Testing the textbook uncertainty estimate for a Coulomb-plus-quadratic potential in three dimensions

(a) A particle in three dimensions has H = −∇² + V with V = 2r² − 4/r (ħ²/2m = 1). E₀ is its lowest energy. The kinetic energy here is at least (9/4)/⟨r²⟩. Let C be the minimum over s > 0 of F = 9/(4s²) + V(s). Prove or refute the claim E₀ ≥ C.
(b) E₀ is its lowest energy with angular momentum ℓ = 3. The kinetic energy here is at least (81/4)/⟨r²⟩. Let C be the minimum over s > 0 of F = 81/(4s²) + V(s). The rest is as in (a).

Bounds, including those on C, are rounded outwards (lower ones down, upper ones up). Gaps and percentages come from the rounded numbers as printed.

(a) The ground state has no node, so work among radial states. Here ∇²ψ = ψ″ + 2ψ′/r, with weight r².

Jensen's inequality would settle it if V were convex in r², but −4/r is concave in it. Here F = 2s² − 4/s + 9/(4s²), and
  s²(F + 9/40) = 2s⁴ + 9s²/40 − 4s + 9/4 = 2(s² − 3/5)² + (21/8)(s − 16/21)² + 13/2100 ≥ 0
while F(3/4) = 9/8 − 16/3 + 4 = −5/24 < −0.208. So C is at most that, and at least −9/40 = −0.225.

The state ψ = e^(−ar) has ⟨rⁿ⁺¹⟩/⟨rⁿ⟩ = (n + 3)/(2a), and kinetic energy a². So ⟨H⟩ = a² + 6/a² − 4a, which has a minimum near a = 2.42, and a = 5/2 gives E₀ ≤ 25/4 + 24/25 − 10 = −279/100 = −2.79. That is less than C, so the claim is false.

A valid lower bound. For real W(r), integrating ‖ψ′ + Wψ‖² by parts gives H = A†A + U, with A = d/dr + W and U = V + div W − W², where div W = W′ + 2W/r (it is enough to treat ψ that vanish near r = 0). As A†A ≥ 0, E₀ ≥ inf U, and a number lies under U if the difference can be written with no negative term. With W = kr + b + a/r, U = (2 − k²)r² − 2bkr − 2ak − b² + 3k + (−2ab + 2b − 4)/r + (a − a²)/r², and inf U is largest near a = 0.0137, b = 1.90 and k = 0.682. For W = 2r/3 + 23/12 + 1/(75r),
  div W = 2 + 23/(6r) + 1/(75r²) and W² = 4r²/9 + 23r/9 + 13289/3600 + 23/(450r) + 1/(5625r²)
  U = 14r²/9 − 23r/9 − 6089/3600 − 49/(225r) + 74/(5625r²)
  r²(U + 3607/1200) = 14r⁴/9 − 23r³/9 + 1183r²/900 − 49r/225 + 74/5625 = (r − 7/10)²[(14/9)(r − 17/140)² + 1/2520] + 31/18000 ≥ 0
so E₀ ≥ −3607/1200 > −3.006.

So −3.006 ≤ E₀ ≤ −2.790, a gap of 3.8% of the kinetic energy (5.65). Numerically (uncertified) E₀ ≈ −2.8861. On the same scale the lower bound misses it by 2.1%, and the upper by 1.7%. C ≈ −0.2141 lies above the numerical E₀ by 47% of that scale.

(b) Writing ψ = r³Yf(r), with Y a spherical harmonic, makes f a radial function in 9 dimensions, with ∇²f = f″ + 8f′/r and weight r⁸.

Jensen's inequality would settle it if V were convex in r², but −4/r is concave in it. Here F = 2s² − 4/s + 81/(4s²), and
  s²(F − 52/5) = 2s⁴ − 52s²/5 − 4s + 81/4 = s(s − 5/3)²(2s + 20/3) + (94/15)(s − 760/423)² + 941/45684 ≥ 0
while F(5/3) = 50/9 − 12/5 + 729/100 = 9401/900 < 10.4456. So C is at most that, and at least 52/5 = 10.4.

The state f = e^(−a²r²/2) has ⟨rⁿ⁺²⟩/⟨rⁿ⟩ = (n + 9)/(2a²) and ⟨r⟩ = 128/(35√π·a), and kinetic energy 9a²/2. So ⟨H⟩ = 9a²/2 + 9/a² − 128a/(35√π), which has a minimum near a = 1.25, and a = 5/4 gives E₀ ≤ 225/32 + 144/25 − 32/(7√π) < 10.2121. That is less than C, so the claim is false.

A valid lower bound. For real W(r), integrating ‖f′ + Wf‖² by parts gives H = A†A + U, with A = d/dr + W and U = V + div W − W², where div W = W′ + 8W/r (it is enough to treat f that vanish near r = 0). With W = br + a, U = (2 − b²)r² − 2abr + 9b − a² + (8a − 4)/r, and inf U is largest near a = 0.500 and b = 1.27. For W = 19r/15 + 1/2,
  div W = 57/5 + 4/r and W² = 361r²/225 + 19r/15 + 1/4
  U = 89r²/225 − 19r/15 + 223/20
  U − 9021/890 = 89r²/225 − 19r/15 + 361/356 = (89/225)(r − 285/178)² ≥ 0
so E₀ ≥ 9021/890 > 10.1359.

So 10.1359 ≤ E₀ ≤ 10.2121, a gap of 1.1% of the kinetic energy (7.05). Numerically (uncertified) E₀ ≈ 10.20348. On the same scale the lower bound misses it by 0.96%, and the upper by 0.12%. C ≈ 10.43387 lies above the numerical E₀ by 3.3% of that scale.